Quantum free energy of scalar vibrations on a two-dimensional net with coordination 4 and 6 at T = 1/4

The infinite net has sites A, B, C and D in each cell (r₁,r₂). The bonds are A–B, A–B(−1,0), A–C, A–C(0,−1), A–D(−1,0), A–D(0,−1), B–C, B–D, C–D and their translates, where a bare letter means cell 0. Each site has one displacement u, with mass 1 and a pinning energy (1/2)u². Bonds have energy ½κ(u − u′)², with κ = 1 on every bond. With ħ and Boltzmann's constant 1, bound W, the excess of the quantum over the classical free energy per mode.

Bounds are rounded outwards (lower ones down, upper ones up), and the gaps between them come from the printed numbers.

W is the mean of g = T ln(sinh y/y), y = 2√x, over the eigenvalues x = ω² of D, the matrix of force constants. As a sum of T ln(1 + x/ν²) over Matsubara frequencies ν, g(x) has derivatives of alternating sign. The absolute entries of D map the site weights (7, 4, 4, 4) to (73, 42, 42, 42), at most 21/2 times as much, so x ≤ 21/2, and pinning gives x ≥ 1.

Summing the squares in a row of Dᵏ gives the diagonal of D²ᵏ.
At A, D²: 7² + 6×1² = 55; D⁴: 55² + 6×11² + 3×2² + 6×1² = 3769; D⁶: 451² + 6×102² + 3×30² + 6×16² + 3×2² + 18×1² = 270091; D⁸: 3769² + 6×905² + 3×322² + 6×189² + 3×40² + 12×20² + 6×18² + 12×2² + 6×1² = 19656487.
At B, C and D, D²: 5² + 4×1² = 29; D⁴: 29² + 2×11² + 2×8² + 2² + 8×1² = 1223; D⁶: 183² + 2×102² + 2×52² + 30² + 8×15² + 9×2² + 6×1² = 62447; D⁸: 1223² + 2×905² + 322² + 2×319² + 2×166² + 6×165² + 40² + 4×38² + 4×37² + 4×20² + 2×18² + 2×5² + 6×2² + 16×1² = 3674637.

For k = 0, 1, …, the moments mₖ = ⟨xᵏ⟩ begin 1, 11/2, 71/2, 250, 3719/2, 28751/2, 114358, 929266. The means of (21/2 − x)xᵏ begin 5, 89/4, 491/4, 1531/2, 20597/4, 146339/4. Those of (x − 1)xᵏ begin 9/2, 30, 429/2, 3219/2, 12516, 199965/2, and with both factors 69/4, 201/2, 2571/4, 17535/4.

A Gauss, Radau or Lobatto rule replaces the spectrum by a few weighted nodes with the same moments up to order K, fixing none, one or both ends of x's range as nodes. The others are the roots of a polynomial that is orthogonal under the weight which vanishes at those ends. The rule integrates a Hermite interpolant of g, whose remainder has one sign, so rules with a node at 1 give lower bounds and the others upper bounds.
K = 1: Lobatto gives (10/19) g(1) + (9/19) g(21/2) ≈ 0.078 + 0.464, so W ≥ 0.542.
   Gauss gives g(11/2), so W ≤ 0.613.
K = 2: Radau gives (7/34) g(1) + (27/34) g(20/3) ≈ 0.030636 + 0.561658, so W ≥ 0.5922.
   Radau gives (100/121) g(89/20) + (21/121) g(21/2) ≈ 0.43100 + 0.17003, so W ≤ 0.6011.
K = 3: Lobatto gives (211/1406) g(1) + 0.76474 g(134/23) + (348/4085) g(21/2) ≈ 0.0223 + 0.4894 + 0.0835, so W ≥ 0.5952.
   Gauss, from the roots of 7x² − 73x + 153, gives 0.43813 g((73 − √1045)/14) + 0.56187 g((73 + √1045)/14) ≈ 0.16302 + 0.43410, so W ≤ 0.5972.
K = 4: Radau, from the roots of 29x² − 359x + 1011, gives (22/227) g(1) + 0.50180 g(4.3323) + 0.401284 g(8.04701) ≈ 0.014422 + 0.256326 + 0.325491, so W ≥ 0.59623.
   Radau, from the roots of 211x² − 1949x + 3493, gives 0.33380 g(2.4331) + 0.62424 g(6.8039) + 0.04196 g(21/2) ≈ 0.10739 + 0.44817 + 0.04111, so W ≤ 0.59667.
K = 5: Lobatto, from the roots of 1755x² − 19597x + 48781, gives 0.079266 g(1) + 0.40361 g(3.7456) + 0.4939067 g(7.420738) + 0.023221 g(21/2) ≈ 0.011795 + 0.184015 + 0.377808 + 0.022749, so W ≥ 0.59636.
   Gauss, from the roots of 6x³ − 95x² + 437x − 531, gives 0.22089 g(1.9178) + 0.50402 g(5.4529) + 0.27509 g(8.4626) ≈ 0.05820 + 0.30693 + 0.23135, so W ≤ 0.59648.
K = 6: Radau, from the roots of 671x³ − 11151x² + 55393x − 77750, gives 0.0365137 g(1) + 0.222873 g(2.38237) + 0.48935945 g(5.6934598) + 0.25125356 g(8.5426517) ≈ 0.0054334 + 0.0704590 + 0.3078278 + 0.2127316, so W ≥ 0.596451.
   Radau, from the roots of 46596x³ − 714771x² + 3181301x − 3743009, gives 0.20817044 g(1.8587803) + 0.475773 g(5.25113) + 0.31006 g(8.2298) + 0.0059977 g(21/2) ≈ 0.0534060 + 0.2815920 + 0.2555933 + 0.0058759, so W ≤ 0.596468.

Gaps are relative to the last row's midpoint, W ≈ 0.596.
K | W ≥ | W ≤ | gap/W
6 | 0.596451 | 0.596468 | 0.0029%
7 | 0.5964544 | 0.5964579 | 0.00059%
8 | 0.59645607 | 0.59645699 | 0.00015%
9 | 0.59645633 | 0.59645660 | 4.5×10⁻⁵%
These rules and 20 exact moments took 0.05 s. The Wigner–Kirkwood series begins 11/12 − 71/90 + 800/567 − 14876/4725 ≈ −1.610, with growing terms from the second on. Over a range of T, K = 8 gives:
T | W ≥ | W ≤
1 | 0.218051 | 0.218052
1/2 | 0.388494 | 0.388495
1/4 | 0.596456 | 0.596457
1/8 | 0.782388 | 0.782401
1/16 | 0.918540 | 0.918565

Doubling the mass of every A changes the moments to 1, 37/8, 397/16, 4555/32, 54001/64, …, and K = 9 then gives 0.52372439 ≤ W′ ≤ 0.52372457. The reduced isotopic partition-function ratio r per A has ln r = 4(W − W′)/T, so 1.1637081 ≤ ln r ≤ 1.1637154, where Bigeleisen and Mayer's first-order formula gives 2.33.